Weighted cluster bounds for the t–J–V model on the two-leg ladder at n = 1/3

Spin-½ electrons move on an infinite one-dimensional lattice with sites A and B in each cell, and the operators c are projected so that no site is doubly occupied. Each cell's bonds, with the far end's cell offset in brackets, are of two types:
  α (legs): A–A(1), B–B(1), with t = 1, V = 2, J = 0.3
  β (rungs): A–B, with t = 0.7, V = 1.4, J = 0.15
Each site has three bonds.

  H = Σ_bonds [−t T_ij + V n_i n_j + J(S_i·S_j − (1/4) n_i n_j)],

with T_ij = Σ_σ (c†_iσ c_jσ + h.c.), n_i = n_i↑ + n_i↓ and S_i the spin at i. There are n = 1/3 electrons per site, or 2/3 per cell, and e is the ground-state energy per site. How well do clusters of 2 to 10 sites bound e from below?

Bounds are rounded outwards (lower ones down, upper ones up), and a tiny safety margin can shift even round values. Unless stated otherwise, gaps and percentages come from the printed numbers.

Single bonds. Sharing each site's terms equally among its bonds writes H − μ Σ n_i, with μ = −3, as a sum of two-site operators h.
  α, 2 per cell: h = −T_12 + 0.3 S_1·S_2 + 1.925 n_1 n_2 + (n_1 + n_2). With N = 0 to 2 electrons the lowest levels are 0, 0 and 3.7.
  β, 1 per cell: h = −0.7 T_12 + 0.15 S_1·S_2 + 1.3625 n_1 n_2 + (n_1 + n_2). The levels are 0, 0.3 and 3.25.
A cell has ⟨Σ n_i⟩ = 2/3, so e ≥ [2 × (0) + 0 − 3 × 2/3]/2 = −1.0000.

Upper bounds come from trial states. Uncorrelated sites, filled at random, have energy 139/480. A Fermi sea with one fixed spin direction on each site in a tripled cell (a net spin of 0.17 per site, densities that differ by up to 0.43 on equivalent sites) gives e ≤ −0.4521. Matrix-product states of bond dimension 16, 40 and 100 give e ≤ −0.5189, −0.5263 and −0.5280. A gap is the distance from a lower bound to −0.5280, relative to the energy 139/480 + 0.5280 ≈ 0.8176 gained over the uncorrelated sites.

Anderson's clusters. Averaging a ground state over the lattice's symmetries keeps its energy and gives equivalent terms equal means. All sites are equivalent. So if a cluster operator h has the same total coefficient, for each type of term, as one cell of H − μ Σ n_i, then 2e − (2/3)μ = ⟨h⟩, which is at least the lowest level λ of h over all sectors of particle number and Sᶻ. Each bound has its own best μ, and a cluster's means refer to a mixture of the lowest states of h with the right density. The table gives the lower bound on e when each total is shared equally, and when the shares are optimized. Sites are named by position, so B1 is site B of cell 1.
row | sites | shape | bonds | largest sector | equal weights | optimized | gap | seconds
(a) | A0 B0 A1 | path | 1α 1β | 6 | −1.0595 | −0.9001 | 46% | <0.1
(b) | A0 B0 A1 B1 | 4-ring | 2α 2β | 12 | −0.7490 | −0.7490 | 27% | <0.1
(c) | A0 A1 B1 A2 | star | 2α 1β | 12 | −0.7271 | −0.7067 | 22% | <0.1
(d) | A0 B0 A1 B1 A2 | 4-ring, one dangling site | 3α 2β | 30 | −0.7077 | −0.6837 | 19% | 0.1
(e) | A0 B0 A1 B1 A2 B2 | two 4-rings | 4α 3β | 90 | −0.7055 | −0.6730 | 18% | 0.1
(f) | A0 B0 A1 B1 A2 B2 A3 | two 4-rings, one dangling site | 5α 3β | 210 | −0.6414 | −0.6101 | 10% | 0.7
(g) | A0 B0 A1 B1 A2 B2 A3 B3 | three 4-rings | 6α 4β | 560 | −0.6055 | −0.5821 | 6.6% | 0.5
(h) | A0 B0 A1 B1 A2 B2 A3 B3 A4 | three 4-rings, one dangling site | 7α 4β | 1680 | −0.6186 | −0.5764 | 5.9% | 4
(i) | A0 B0 A1 B1 A2 B2 A3 B3 A4 B4 | four 4-rings | 8α 5β | 4200 | −0.5938 | −0.5636 | 4.4% | 3
With equal weights (h) loses to some smaller cluster. Optimized, (g) with 8 sites beats every equal-weight row. At equal size, optimized (c) beats (b) despite having fewer bonds.

Number the sites as listed, from 1. Row (a) has bonds α 13, β 12. Its optimized weights, at μ = −0.61, round to
  h = −2 T_13 − 0.7 T_12 + 0.6 S_1·S_3 + 0.15 S_1·S_2 + 3.85 n_1 n_3 + 1.3625 n_1 n_2 + 1.3 n_1 − 0.69 n_2 + 0.61 n_3.
With 0, 1, 2, … electrons the lowest levels are about 0.00, −1.393, −1.386, 5.97. The proved minimum gives e ≥ [−1.3934 − 0.61 × 2/3]/2 ≥ −0.9001.

Row (d) has bonds α 13 24 35, β 12 34. Its optimized weights, at μ = −0.7, round to
  h = −0.92 T_13 − 0.43 T_24 − 0.65 T_35 − 0.13 T_12 − 0.57 T_34 + 0.12 S_1·S_3 + 0.43 S_2·S_4 + 0.05 S_3·S_5 + 0.1 S_1·S_2 + 0.05 S_3·S_4 + 1.39 n_1 n_3 + 0.98 n_2 n_4 + 1.48 n_3 n_5 + 0.6525 n_1 n_2 + 0.71 n_3 n_4 + 0.14 n_1 + 0.2 n_2 + 0.76 n_3 + 0.26 n_4 + 0.04 n_5.
The levels are about 0.00, −0.900, −0.901, −0.34, 1.40, 6.19. The proved minimum gives e ≥ [−0.9014 − 0.7 × 2/3]/2 ≥ −0.6841. A separate certificate, not shown, has less rounded coefficients, and its own minimum over all particle numbers gives −0.6837.

Row (e) has bonds α 13 24 35 46, β 12 34 56. Its optimized weights, at μ = 0, round to
  h = −2(T_13 + T_24 + T_35 + T_46)/4 − 0.7 T_34 + 0.6(S_1·S_3 + S_2·S_4 + S_3·S_5 + S_4·S_6)/4 + 0.19(S_1·S_2 + S_5·S_6)/2 − 0.04 S_3·S_4 + 3.85(n_1 n_3 + n_2 n_4 + n_3 n_5 + n_4 n_6)/4 + 0.79(n_1 n_2 + n_5 n_6)/2 + 0.5725 n_3 n_4 − 0.69(n_1 + n_2 + n_5 + n_6)/4 + 0.69(n_3 + n_4)/2.
The levels are about 0.00, −0.98, −1.346, −1.17, −0.76, 1.33, 4.85. The proved minimum gives e ≥ −1.3459/2 ≥ −0.6730.

Row (g) has bonds α 13 24 35 46 57 68, β 12 34 56 78. In its certificate, at μ = −0.01, h is the sum over rows of the coefficient times the average of the operators.
operators | equal share | mean at equal shares (uncertified) | optimized coefficient, rounded
T_ij on α bonds, total −2:
  T_13, T_24, T_57, T_68 | 2/3 | 0.56 | −1.07
  T_35, T_46 | 1/3 | 0.49 | −0.93
T_ij on β bonds, total −0.7:
  T_12, T_78 | 1/2 | 0.48 | 0
  T_34, T_56 | 1/2 | 0.34 | −0.7
S_i·S_j on α bonds, total 0.6:
  S_1·S_3, S_2·S_4, S_5·S_7, S_6·S_8 | 2/3 | −0.01 | 0.92
  S_3·S_5, S_4·S_6 | 1/3 | −0.01 | −0.32
n_i n_j on α bonds, total 3.85:
  n_1 n_3, n_2 n_4, n_5 n_7, n_6 n_8 | 2/3 | 0.02 | 2.23
  n_3 n_5, n_4 n_6 | 1/3 | 0.03 | 1.62
S_i·S_j on β bonds, total 0.15:
  S_1·S_2, S_7·S_8 | 1/2 | −0.03 | 0.02
  S_3·S_4, S_5·S_6 | 1/2 | −0.06 | 0.13
n_i n_j on β bonds, total 1.3625:
  n_1 n_2, n_7 n_8 | 1/2 | 0.04 | 0.3625
  n_3 n_4, n_5 n_6 | 1/2 | 0.08 | 1
n_i, total 0.02:
  n_1, n_2, n_7, n_8 | 1/2 | 0.34 | −0.3
  n_3, n_4, n_5, n_6 | 1/2 | 0.33 | 0.32
The levels are about 0.00, −0.83, −1.157, −1.158, −1.08, −0.59, 0.19, 2.03, 4.52. The proved minimum gives e ≥ [−1.1577 − 0.01 × 2/3]/2 ≥ −0.5822. A separate certificate with less rounded coefficients gives −0.5821. Equal weights let ⟨T_12⟩ exceed ⟨T_34⟩ by 0.14, and the optimum brings both to about 0.39.

Reweighting (g) gains 0.0234, or 30% of its gap at equal weights. By the unrounded bounds of separate runs, reweighting only T_ij gives 44% of that gain, only n_i n_j gives 20%, only S_i·S_j gives 14% and only n_i gives under 1%. Reweighting all but T_ij gives 43%, all but n_i n_j gives 96%, all but S_i·S_j gives 98% and all but n_i gives 93%.

The gap 0.0541 of (g) splits among the terms of H by the difference of their uncertified means:
term | coefficient per site | mean in the bound | in the best trial state | part of the gap
T_ij on α bonds | −1 | 0.53161 | 0.48234 | 0.049
T_ij on β bonds | −0.35 | 0.38985 | 0.41865 | −0.010
S_i·S_j on α bonds | 0.3 | −0.00916 | −0.00951 | −0.0001
n_i n_j on α bonds | 1.925 | 0.02614 | 0.03471 | 0.016
S_i·S_j on β bonds | 0.075 | −0.03968 | −0.04151 | −0.0001
n_i n_j on β bonds | 109/160 | 0.06076 | 0.05873 | −0.001

Result: −0.5636 ≤ e ≤ −0.5280, a gap of 4.4%. The lower bound comes from row (i), by a separate certificate that is not shown. The best mean-field energy found, −0.4521, is too high by 0.0759 to 0.1115.